Concavity between exact solutions for a sextic potential in two dimensions

(a) A particle in two dimensions has H = −∇² + V with V = r⁶ + 2r⁴ − 9r² (ħ²/2m = 1). E₀ is its lowest energy. Enclose E₀ using nearby potentials whose lowest states are known in closed form.
(b) As in (a), with V = r⁶ + 4r⁴ − 6r².

Bounds, including those on roots, are rounded outwards (lower ones down, upper ones up). Gaps and percentages come from the rounded numbers as printed.

(a) The ground state has no node, so work among radial states. Here ∇²ψ = ψ″ + ψ′/r, with weight r.

Let λ be the coefficient of r² in V, here −9. The lowest level E(λ) is a minimum of linear functions, so it is concave. With φ = e^(−r⁴/4 − r²/2),
  Hφ = [(λ + 3)r² + 2]φ
  H(r²φ) = [(λ + 7)r⁴ + 6r² − 4]φ
  H(r⁴φ) = [(λ + 11)r⁶ + 10r⁴ − 16r²]φ
  H(r⁶φ) = [(λ + 15)r⁸ + 14r⁶ − 36r⁴]φ
At λ = −4N − 3, H keeps polynomials of degree N in r², times φ. The N + 1 eigenfunctions so found have at most N nodes, so they are the lowest.

N = 0, λ = −3: E = 2.

N = 1, λ = −7: the matrix [[2, −4], [−4, 6]] has the characteristic polynomial E² − 8E − 4, with lowest root 4 − 2√5, between −0.4722 and −0.4721.

N = 2, λ = −11: the matrix [[2, −4, 0], [−8, 6, −16], [0, −4, 10]] has the characteristic polynomial E³ − 18E² − 4E + 328, with lowest root between −3.9572 and −3.9571.

N = 3, λ = −15: the matrix [[2, −4, 0, 0], [−12, 6, −16, 0], [0, −8, 10, −36], [0, 0, −4, 14]] has the characteristic polynomial E⁴ − 32E³ + 24E² + 2944E − 3440, with lowest root between −8.7585 and −8.7584.

The chord from N = 1 to 2 lies under the curve, so E₀ ≥ (1/2)(−0.4722) + (1/2)(−3.9572) ≥ −2.2147. The chord from N = 3 to 2, continued, lies over it: E₀ ≤ (3/2)(−3.9571) − (1/2)(−8.7585) ≤ −1.5564. The chord from N = 0 to 1, continued, lies over it: E₀ ≤ (3/2)(−0.4721) − (1/2)(2) ≤ −1.7081.

A trial state does better. Take ψ = (1 + 4r²)φ with φ = e^(−3r²/2), so that ψ′/φ = 5r − 12r³. Averaging over the normalized φ², ⟨rⁿ⁺²⟩/⟨rⁿ⟩ = (n + 2)/6, so ⟨r²⟩ = 1/3, ⟨r⁴⟩ = 2/9, ⟨r⁶⟩ = 2/9, ⟨r⁸⟩ = 8/27 and ⟨r¹⁰⟩ = 40/81. Then
  norm = ⟨16r⁴ + 8r² + 1⟩ = 32/9 + 8/3 + 1 = 65/9
  kinetic = ⟨144r⁶ − 120r⁴ + 25r²⟩ = 32 − 80/3 + 25/3 = 41/3
  potential = ⟨16r¹⁰ + 40r⁸ − 127r⁶ − 70r⁴ − 9r²⟩ = 640/81 + 320/27 − 254/9 − 140/9 − 3 = −2189/81
and E₀ ≤ (41/3 − 2189/81)/(65/9) = −1082/585 < −1.8495.

So −2.2147 ≤ E₀ ≤ −1.8495, a gap of 8.8% of the zero-point energy (4.13). Numerically (uncertified) E₀ ≈ −2.06325. On the same scale the lower bound misses it by 3.7%, and the upper bounds −1.5564, −1.7081 and −1.8495 by 12%, 8.6% and 5.2%.

(b) Let λ be the coefficient of r² in V, here −6. With φ = e^(−r⁴/4 − r²),
  Hφ = [λr² + 4]φ
  H(r²φ) = [(λ + 4)r⁴ + 12r² − 4]φ
  H(r⁴φ) = [(λ + 8)r⁶ + 20r⁴ − 16r²]φ
  H(r⁶φ) = [(λ + 12)r⁸ + 28r⁶ − 36r⁴]φ
At λ = −4N, H keeps polynomials of degree N in r², times φ.

N = 0, λ = 0: E = 4.

N = 1, λ = −4: the matrix [[4, −4], [−4, 12]] has the characteristic polynomial E² − 16E + 32, with lowest root 8 − 4√2, between 2.3431 and 2.3432.

N = 2, λ = −8: the matrix [[4, −4, 0], [−8, 12, −16], [0, −4, 20]] has the characteristic polynomial E³ − 36E² + 272E − 64, with lowest root between 0.243 and 0.2431.

N = 3, λ = −12: the matrix [[4, −4, 0, 0], [−12, 12, −16, 0], [0, −8, 20, −36], [0, 0, −4, 28]] has the characteristic polynomial E⁴ − 64E³ + 1056E² − 2560E − 14336, with lowest root between −2.5325 and −2.5324.

The chord from N = 1 to 2 lies under the curve, so E₀ ≥ (1/2)(2.3431) + (1/2)(0.243) ≥ 1.293. The chord from N = 3 to 2, continued, lies over it: E₀ ≤ (3/2)(0.2431) − (1/2)(−2.5325) ≤ 1.6309. The chord from N = 0 to 1, continued, lies over it: E₀ ≤ (3/2)(2.3432) − (1/2)(4) ≤ 1.5148.

A trial state does better. Take ψ = (1 + 7r²/4)φ with φ = e^(−7r²/4), so that ψ′/φ = −49r³/8. Averaging over the normalized φ², ⟨rⁿ⁺²⟩/⟨rⁿ⟩ = (n + 2)/7, so ⟨r²⟩ = 2/7, ⟨r⁴⟩ = 8/49, ⟨r⁶⟩ = 48/343, ⟨r⁸⟩ = 384/2401 and ⟨r¹⁰⟩ = 3840/16807. Then
  norm = ⟨49r⁴/16 + 7r²/2 + 1⟩ = 1/2 + 1 + 1 = 5/2
  kinetic = ⟨2401r⁶/64⟩ = 21/4
  potential = ⟨49r¹⁰/16 + 63r⁸/4 − 27r⁶/8 − 17r⁴ − 6r²⟩ = 240/343 + 864/343 − 162/343 − 136/49 − 12/7 = −598/343
and E₀ ≤ (21/4 − 598/343)/(5/2) = 4811/3430 < 1.4027.

So 1.2930 ≤ E₀ ≤ 1.4027, a gap of 3.3% of the zero-point energy (3.31). Numerically (uncertified) E₀ ≈ 1.36128. On the same scale the lower bound misses it by 2.1%, and the upper bounds 1.6309, 1.5148 and 1.4027 by 8.1%, 4.6% and 1.3%.